A moment bootstrap for the extended Hubbard model on the honeycomb bilayer at n = 7/8

Spin-½ electrons move on an infinite two-dimensional lattice with sites A, B, C and D in each cell. Each cell's bonds, with the far end's cell offset in brackets, are of two types:
  α: A–B, C–D, B–A(1,0), D–C(1,0), B–A(0,1), D–C(0,1), with t = 1
  β (between the layers): A–C, B–D, with t = 2
Each site has four bonds.

  H = Σ_bonds [−t T_ij + V n_i n_j] + Σ_sites U d_i,

with T_ij = Σ_σ (c†_iσ c_jσ + h.c.), n_i = n_i↑ + n_i↓ and d_i = n_i↑ n_i↓. Here V = 1 and U = 10. There are n = 7/8 electrons per site, or 7/2 per cell, and e is the ground-state energy per site. Which families of operators raise the lower bound on e most?

Bounds on e are rounded outwards (lower ones down, upper ones up). Gaps and percentages come from the rounded bounds.

For any operators O_a, the matrix ⟨O_a† O_b⟩ is positive semidefinite. The expectation values (moments) of a ground state averaged over the symmetries of H obey this. So the least energy of all symmetric moments that do, and that have the given density, is a lower bound, which a sum of squares certifies. Sites are named by position, so B10 is site B of cell (1,0). The equation of motion
  [c↑(A11), H] = −[c↑(B01) + c↑(B10) + c↑(B11)] + 10 n↓(A11) c↑(A11) − 2 c↑(C11) + [n(B01) + n(B10) + n(B11) + n(C11)] c↑(A11)
suggests which O to try.

Positive density matrices on single bonds, kept throughout, give e ≥ −1.9152. At that optimum the amplitudes g = ⟨c†_i↑ c_j↑⟩ around a site have Σg² = 4 × 0.4217² ≈ 0.711, above Pauli's limit ⟨n↑⟩(1 − ⟨n↑⟩) = 0.438 × 0.562 ≈ 0.246. Operators are taken from windows: those of radius 0 to 3, counted in bonds, around the sites A00 B00 hold 2, 8, 20 and 38 sites. Taking as O every c_i and c†_i in the largest window gives −0.4752. That optimum has Σg² = 3 × 0.203² + 0.213² ≈ 0.169. The site is empty, spin up, spin down or doubly occupied with probabilities 0.141, 0.4215, 0.4215 and 0.016, for which Cauchy–Schwarz allows 0.4215(√0.141 + √0.016)² ≈ 0.106, so no state has these moments. Adding b_iσ = (2n_i,−σ − 1)c_iσ gives −0.0344. With windows of radius 0, 1, 2 and 3 this bound is −1.9152, −0.2044, −0.0417 and −0.0344.

Upper bounds come from trial states. Uncorrelated sites, filled at random so as to minimize just the on-site terms, have energy 1.53125. A Hartree–Fock state in a doubled cell (local spins up to 0.43, a net spin of 0.06 per site, densities that differ by up to 0.49 on equivalent sites) gives e ≤ 0.6359. Separate strips holding 7/8 of the bonds, in matrix-product states of bond dimension 120, give e ≤ 0.4086. A gap is the distance from a lower bound to 0.4086, relative to the energy 1.53125 − 0.4086 ≈ 1.1227 gained over the uncorrelated sites.

Each round now tries every remaining family and keeps the best. One-site operators fill the window of radius 2, and the others that of radius 1, which has 8 bonds. Here a pair i, j is a bond; a triple i, j, k is any three connected sites; l is two bonds from i; ñ_i = n_i − 1; S is the spin. Adjoints and all spin components are included. The 4-site ρ is the density matrix of the sites A00 B00 C00 D00. A ground state also has ⟨[H, O]⟩ = 0, which is tried for number-conserving O of low degree whose equation needs no new moments. Trials above a size limit were skipped. Each entry is the rise of the rounded lower bound, in percent of the distance 0.4430 from −0.0344 to the upper bound, and 0 stands for anything under 0.05.
family | new moments at first | round 1 | round 2 | round 3 | round 4 | round 5 | round 6
{n_i, n_i², S_i, c†_i c_j} | 128 | 1.6 | 2.9 | 1.1 | 0.6 | 0.6 | 0.6
{c_i c_i, c_i c_j} | 44 | 0 | 0 | 0 | 0 | 0 | 0
ñ_i c_j | 120 | 23.2 | 10.1 | 9.4 | kept | kept | kept
S_i c_j | 136 | 13.4 | 13.0 | kept | kept | kept | kept
c†_i c_j c_j | 120 | 0.5 | 2.8 | 2.0 | 3.4 | 2.1 | 1.5
S_i S_j | 19 | 0 | 0 | 0 | 0 | 0 | 0
S_i b_j | 136 | 2.4 | 8.0 | 6.2 | 4.9 | 3.7 | kept
c†_i c_j c_k | 1083 | 1.5 | 12.3 | not tried | not tried | not tried | not tried
S_i c_l | 254 | 14.4 | 12.8 | 5.1 | 7.3 | kept | kept
S_i S_l | 46 | 0 | 0 | 0 | 0 | 0 | 0
4-site ρ | 275 | 24.7 | kept | kept | kept | kept | kept
⟨[H, O]⟩ = 0 | 0 | no equations | 0.1 | 0 | 0 | 0 | 0
Once 4-site ρ is in, the gain from c†_i c_j c_k grows from 1.5% to 12.3%. Once 4-site ρ is in, the gain from S_i b_j grows from 2.4% to 8.0%.

In the ladder each row adds to those above it. The last columns are some uncertified means at one optimum. Sums and limits use their unrounded values.
added | moments | largest matrix | seconds for this solve alone | lower bound | gap | d_i | T_ij on α | n_i n_j on α | T_ij on β | S_i·S_j on α | Σg² | its Cauchy–Schwarz limit
bonds only | 18 | 4 | <0.1 | −1.9152 | 207% | 0.134 | 1.687 | 0.483 | 1.687 | −0.362 | 0.711 | 0.232
c_i | 43 | 38 | <0.1 | −0.4752 | 79% | 0.016 | 0.812 | 0.719 | 0.852 | −0.514 | 0.169 | 0.106
b_i | 97 | 76 | 0.2 | −0.0344 | 39% | 0.059 | 0.521 | 0.632 | 1.107 | −0.206 | 0.128 | 0.171
4-site ρ | 372 | 76 | 0.6 | 0.0752 | 30% | 0.055 | 0.595 | 0.676 | 0.935 | −0.143 | 0.121 | 0.166
S_i c_j | 490 | 92 | 0.8 | 0.1330 | 25% | 0.060 | 0.584 | 0.671 | 0.929 | −0.139 | 0.118 | 0.172
ñ_i c_j | 615 | 108 | 1 | 0.1746 | 21% | 0.054 | 0.517 | 0.701 | 0.975 | −0.099 | 0.109 | 0.164
S_i c_l | 946 | 132 | 3 | 0.2068 | 18% | 0.053 | 0.494 | 0.702 | 0.975 | −0.090 | 0.105 | 0.164
S_i b_j | 1186 | 148 | 5 | 0.2233 | 17% | 0.055 | 0.485 | 0.703 | 0.987 | −0.091 | 0.105 | 0.166
c†_i c_j c_j | 1384 | 164 | 7 | 0.2298 | 16% | 0.055 | 0.484 | 0.707 | 0.988 | −0.094 | 0.105 | 0.165
A spin with four neighbours has Σ_j S_i·S_j ≥ −1.5. In the row 'c_i', a site holds a spin with probability 0.843, which allows −1.265, yet the sum is −2.081. The later rows respect this to 0.01.

From the bound 0.2298 after round 6, leaving out c_i costs 0.1984; b_i costs 0.1558; ñ_i c_j costs 0.0401; S_i c_j costs 0.0257; 4-site ρ costs 0.0241; S_i c_l costs 0.0233; S_i b_j costs 0.0137; c†_i c_j c_j costs 0.0065.

The gap 0.1788 of the best bound splits among the terms of H by the difference of their uncertified means:
term | coefficient per site | mean in the bound | in the best trial state | part of the gap
d_i | 10 | 0.0545 | 0.0512 | −0.033
T_ij on α bonds | −1.5 | 0.4836 | 0.2222 | 0.392
n_i n_j on α bonds | 1.5 | 0.7074 | 0.7487 | 0.062
T_ij on β bonds | −1 | 0.9875 | 1.2225 | −0.235
n_i n_j on β bonds | 0.5 | 0.6728 | 0.6579 | −0.007

Result: 0.2298 ≤ e ≤ 0.4086, a gap of 16%. The best mean-field energy found, 0.6359, is too high by 0.2273 to 0.4061.